Diamagnetism and the Landau bound combined

(a) A particle in the plane has H = Π² + V, where Π = p − A and ħ = 2m = 1. The field curl A is B = 6r + 6, and V = r⁴/2. Enclose its lowest energy E₀ over all angular momenta.
(b) As in (a), with V = 2r⁴.
(c) As in (a), with V = 4r⁴.

Bounds are rounded outwards (lower ones down, upper ones up). Gaps and percentages come from the rounded numbers as printed.

(a) As [Π₁, Π₂] = iB, Π² − B is a square. By the diamagnetic inequality also Π² ≥ div W − W² for any radial field W, with div W = W′ + W/r. Mixing them in shares θ and 1 − θ gives H ≥ U = V + θB + (1 − θ)(div W − W²).

θ = 1 has U = r⁴/2 + 6r + 6, and so E₀ ≥ 6.

θ = 0 with W = r has
  U = r⁴/2 + (2 − r²) = r⁴/2 − r² + 2
  U − 3/2 = r⁴/2 − r² + 1/2 = (1/2)(r² − 1)² ≥ 0
so E₀ ≥ 3/2 = 1.5.

θ = 9/10 with W = 11r/2 + 1 has
  U = r⁴/2 + (9/10)(6r + 6) + (1/10)(−121r²/4 − 11r + 10 + 1/r) = r⁴/2 − 121r²/40 + 43r/10 + 32/5 + 1/(10r)
  r(U − 91/12) = r⁵/2 − 121r³/40 + 43r²/10 − 71r/60 + 1/10 = (r − 3/2)²[(49/40)(r − 4/21)² + r³/2 + 143r²/3240] + 187r⁴/810 + 67r³/540 ≥ 0
so E₀ ≥ 91/12 > 7.583.

Upper bound. Take A azimuthal, of size 2r² + 3r. Radial states see the potential 9r⁴/2 + 12r³ + 9r². The state ψ = e^(−a²r²/2) has ⟨rⁿ⁺²⟩/⟨rⁿ⟩ = (n + 2)/(2a²) and ⟨r⟩ = √π/(2a), and kinetic energy a². So ⟨H⟩ = a² + 9/a⁴ + 9√π/a³ + 9/a², which has a minimum near a = 2.20, and a = 9/4 gives E₀ ≤ 81/16 + 256/729 + 64√π/81 + 16/9 < 8.592.

So 7.583 ≤ E₀ ≤ 8.592, a gap of 12% of ⟨Π²⟩ (8.52). Numerically (uncertified) E₀ ≈ 8.5618. On the same scale the lower bounds 6.000, 1.500 and 7.583 miss it by 30%, 83% and 11%, and the upper by 0.35%.

(b) θ = 1 has U = 2r⁴ + 6r + 6, and so E₀ ≥ 6.

θ = 0 with W = r²/2 + 3r/2 has
  U = 2r⁴ + (−r⁴/4 − 3r³/2 − 9r²/4 + 3r/2 + 3) = 7r⁴/4 − 3r³/2 − 9r²/4 + 3r/2 + 3
  U − 9/4 = 7r⁴/4 − 3r³/2 − 9r²/4 + 3r/2 + 3/4 = r(r − 7/6)²(7r/4 + 31/12) + (67/48)(r − 13/18)² + 341/15552 ≥ 0
so E₀ ≥ 9/4 = 2.25.

θ = 9/10 with W = 13r/2 + 1 has
  U = 2r⁴ + (9/10)(6r + 6) + (1/10)(−169r²/4 − 13r + 12 + 1/r) = 2r⁴ − 169r²/40 + 41r/10 + 33/5 + 1/(10r)
  r(U − 3877/500) = 2r⁵ − 169r³/40 + 41r²/10 − 577r/500 + 1/10 = (r − 1/5)²[(r − 3/4)²(2r + 19/5) + 59r/100 + 721/4000] + (5/32)(r − 27/125)² ≥ 0
so E₀ ≥ 3877/500 > 7.75.

Upper bound. Take A azimuthal, of size 2r² + 3r. Radial states see the potential 6r⁴ + 12r³ + 9r². The state ψ = e^(−a²r²/2) has ⟨rⁿ⁺²⟩/⟨rⁿ⟩ = (n + 2)/(2a²) and ⟨r⟩ = √π/(2a), and kinetic energy a². So ⟨H⟩ = a² + 12/a⁴ + 9√π/a³ + 9/a², which has a minimum near a = 2.23, and a = 9/4 gives E₀ ≤ 81/16 + 1024/2187 + 64√π/81 + 16/9 < 8.71.

So 7.75 ≤ E₀ ≤ 8.71, a gap of 11% of ⟨Π²⟩ (8.52). Numerically (uncertified) E₀ ≈ 8.683. On the same scale the lower bounds 6.00, 2.25 and 7.75 miss it by 31%, 76% and 11%, and the upper by 0.32%.

(c) θ = 1 has U = 4r⁴ + 6r + 6, and so E₀ ≥ 6.

θ = 0 with W = 2r has
  U = 4r⁴ + (4 − 4r²) = 4r⁴ − 4r² + 4
  U − 3 = 4r⁴ − 4r² + 1 = 4(r² − 1/2)² ≥ 0
so E₀ ≥ 3.

θ = 9/10 with W = 8r + 2/3 has
  U = 4r⁴ + (9/10)(6r + 6) + (1/10)(−64r² − 32r/3 + 140/9 + 2/(3r)) = 4r⁴ − 32r²/5 + 13r/3 + 313/45 + 1/(15r)
  r(U − 39/5) = 4r⁵ − 32r³/5 + 13r²/3 − 38r/45 + 1/15 = (r − 2/3)²[(841/240)(r − 6/29)² + 4r³ + 187r²/120] + 13r⁴/48 + r³/45 ≥ 0
so E₀ ≥ 39/5 = 7.8.

Upper bound. Take A azimuthal, of size 2r² + 3r. Radial states see the potential 8r⁴ + 12r³ + 9r². The state ψ = e^(−a²r²/2) has ⟨rⁿ⁺²⟩/⟨rⁿ⟩ = (n + 2)/(2a²) and ⟨r⟩ = √π/(2a), and kinetic energy a². So ⟨H⟩ = a² + 16/a⁴ + 9√π/a³ + 9/a², which has a minimum near a = 2.26, and a = 7/3 gives E₀ ≤ 49/9 + 1296/2401 + 243√π/343 + 81/49 < 8.893.

So 7.800 ≤ E₀ ≤ 8.893, a gap of 13% of ⟨Π²⟩ (8.54). Numerically (uncertified) E₀ ≈ 8.8377. On the same scale the lower bounds 6.000, 3.000 and 7.800 miss it by 33%, 68% and 12%, and the upper by 0.65%.